Rabi model with a Kerr term: which of two sectors lies lower

A doublet (σz = ±1, σ₊ = σ₋† = |↑⟩⟨↓|) couples to an untruncated oscillator a. In units of a's quantum,
H = a†a + 0.25σz + 0.02a†²a² + 0.8(a + a†)(σ₊ + σ₋).
E₁ is the lowest energy among the states that H connects to |0,↓⟩ (no quanta), and E₂ the same for |0,↑⟩. Enclose E₂ − E₁.

Bounds are rounded outwards (lower ones down, upper ones up), and pivots are rounded down. Gaps come from the printed numbers.

First sector. aσ₊ annihilates |0,↓⟩, and a†σ₊ and a†σ₋ alternately generate |0,↓⟩, |1,↑⟩, |2,↓⟩, |3,↑⟩, |4,↓⟩, …. In this chain d(n) = ⟨n|H|n⟩ and β(n) = ⟨n−1|H|n⟩², counting sites from 0.
|2j,↓⟩: d(2j) = 2j − 0.25 + 0.02(2j)(2j−1) = 0.08j² + 1.96j − 0.25, β(2j) = 0.64(2j).
|2j+1,↑⟩: d(2j+1) = (2j+1) + 0.25 + 0.02(2j+1)(2j) = 0.08j² + 2.04j + 1.25, β(2j+1) = 0.64(2j+1).
Thus d = −0.25, 1.25, 1.79, 3.37, 3.99, 5.65, 6.35, 8.09, … and β = 0, 0.64, 1.28, 1.92, 2.56, 3.2, 3.84, 4.48, ….

Second sector. aσ₋ annihilates |0,↑⟩, and a†σ₋ and a†σ₊ alternately generate |0,↑⟩, |1,↓⟩, |2,↑⟩, |3,↓⟩, |4,↑⟩, ….
|2j,↑⟩: d(2j) = 2j + 0.25 + 0.02(2j)(2j−1) = 0.08j² + 1.96j + 0.25, β(2j) = 0.64(2j).
|2j+1,↓⟩: d(2j+1) = (2j+1) − 0.25 + 0.02(2j+1)(2j) = 0.08j² + 2.04j + 0.75, β(2j+1) = 0.64(2j+1).
Thus d = 0.25, 0.75, 2.29, 2.87, 4.49, 5.15, 6.85, 7.59, … and β = 0, 0.64, 1.28, 1.92, 2.56, 3.2, 3.84, 4.48, ….

In the first sector, ψ = (20, −12, 7, −3, 1) has Σψ² = 603 and Σdψ² = −100 + 180 + 87.71 + 30.33 + 3.99 = 202.03, and the links subtract 2(240√0.64 + 84√1.28 + 21√1.92 + 3√2.56) ≥ 641.86, so ⟨H⟩ ≤ (202.03 − 641.86)/603 ≤ −0.729. For any weight q > 0, a link can lower the energy by at most qψ(n)² + (β/q)ψ(n−1)², by a completed square. So H ≥ diag R, with R(n) = d(n) − q(n) − β(n+1)/q(n+1) and q(0) = 0. In the second sector, q(2j) = 0.8(2j) and q(2j+1) = 0.8(2j+1) give
R(2j) = 0.08j² + 1.96j + 0.25 − 0.8(2j) − 0.8 = 0.08j² + 0.36j − 0.55,
R(2j+1) = 0.08j² + 2.04j + 0.75 − 0.8(2j+1) − 0.8 = 0.08j² + 0.44j − 0.85.
Beyond site 4, R(n) ≥ R(5) = 0.35 ≥ x = −0.592, so there the pivots of H − x, eliminated inwards by p(n) = d(n) − x − β(n+1)/p(n+1), are at least q(n). From q(5) = 4, rounding down:
p(4): 5.082 − 3.2/4 → 4.282
p(3): 3.462 − 2.56/4.282 → 2.864
p(2): 2.882 − 1.92/2.864 → 2.211
p(1): 1.342 − 1.28/2.211 → 0.763
p(0): 0.842 − 0.64/0.763 → 0.003
All are positive, so E₂ ≥ −0.592 > −0.729 ≥ E₁.

Conversely, for E₂, ψ = (48, −50, 25, −12, 4) has Σψ² = 5589 and Σdψ² = 576 + 1875 + 1431.25 + 413.28 + 71.84 = 4367.37, and the links subtract 2(2400√0.64 + 1250√1.28 + 300√1.92 + 48√2.56) ≥ 7653.4, so ⟨H⟩ ≤ (4367.37 − 7653.4)/5589 ≤ −0.587. For E₁, q(2j) = 2j and q(2j+1) = 2j+1 give
R(2j) = 0.08j² + 1.96j − 0.25 − 2j − 0.64 = 0.08j² − 0.04j − 0.89,
R(2j+1) = 0.08j² + 2.04j + 1.25 − (2j+1) − 0.64 = 0.08j² + 0.04j − 0.39.
Beyond site 4, R(n) ≥ R(6) = −0.29 ≥ x = −0.732, and from q(5) = 5:
p(4): 4.722 − 3.2/5 → 4.082
p(3): 4.102 − 2.56/4.082 → 3.474
p(2): 2.522 − 1.92/3.474 → 1.969
p(1): 1.982 − 1.28/1.969 → 1.331
p(0): 0.482 − 0.64/1.331 → 0.001
Hence 0.137 ≤ E₂ − E₁ ≤ −0.587 + 0.732 = 0.145.

With more digits, and the two gaps' sum relative to the splitting of about 0.141:
last site kept | E₁ | E₂ | both gaps/splitting | decided | time
1 | [−0.85, −0.59] | [−0.72, −0.33] | 4.6 | no | 8 ms
2 | [−0.739, −0.696] | [−0.608, −0.527] | 0.88 | yes | 8 ms
4 | [−0.7310, −0.7299] | [−0.5906, −0.5881] | 0.026 | yes | 9 ms
5 | [−0.73082, −0.73071] | [−0.59004, −0.58972] | 0.0030 | yes | 7 ms
7 | [−0.73080442, −0.73080378] | [−0.5899286, −0.5899265] | 1.9e-5 | yes | 7 ms
So 0.1408751 ≤ E₂ − E₁ ≤ 0.1408780 from the last row, against 0.5 without the coupling. The last row's upper states have ⟨a†a⟩ ≈ 0.445 and ⟨σz⟩ ≈ −0.494, against ⟨a†a⟩ ≈ 0.777 and ⟨σz⟩ ≈ 0.051 (uncertified).

With the couplings scaled by λ:
λ | E₂ − E₁
0.25 | [0.452, 0.453]
0.5 | [0.348, 0.349]
0.75 | [0.236, 0.237]
1 | [0.140, 0.141]
1.25 | [0.0728, 0.0729]
1.5 | [0.0327, 0.0328]
2 | [0.00455, 0.00456]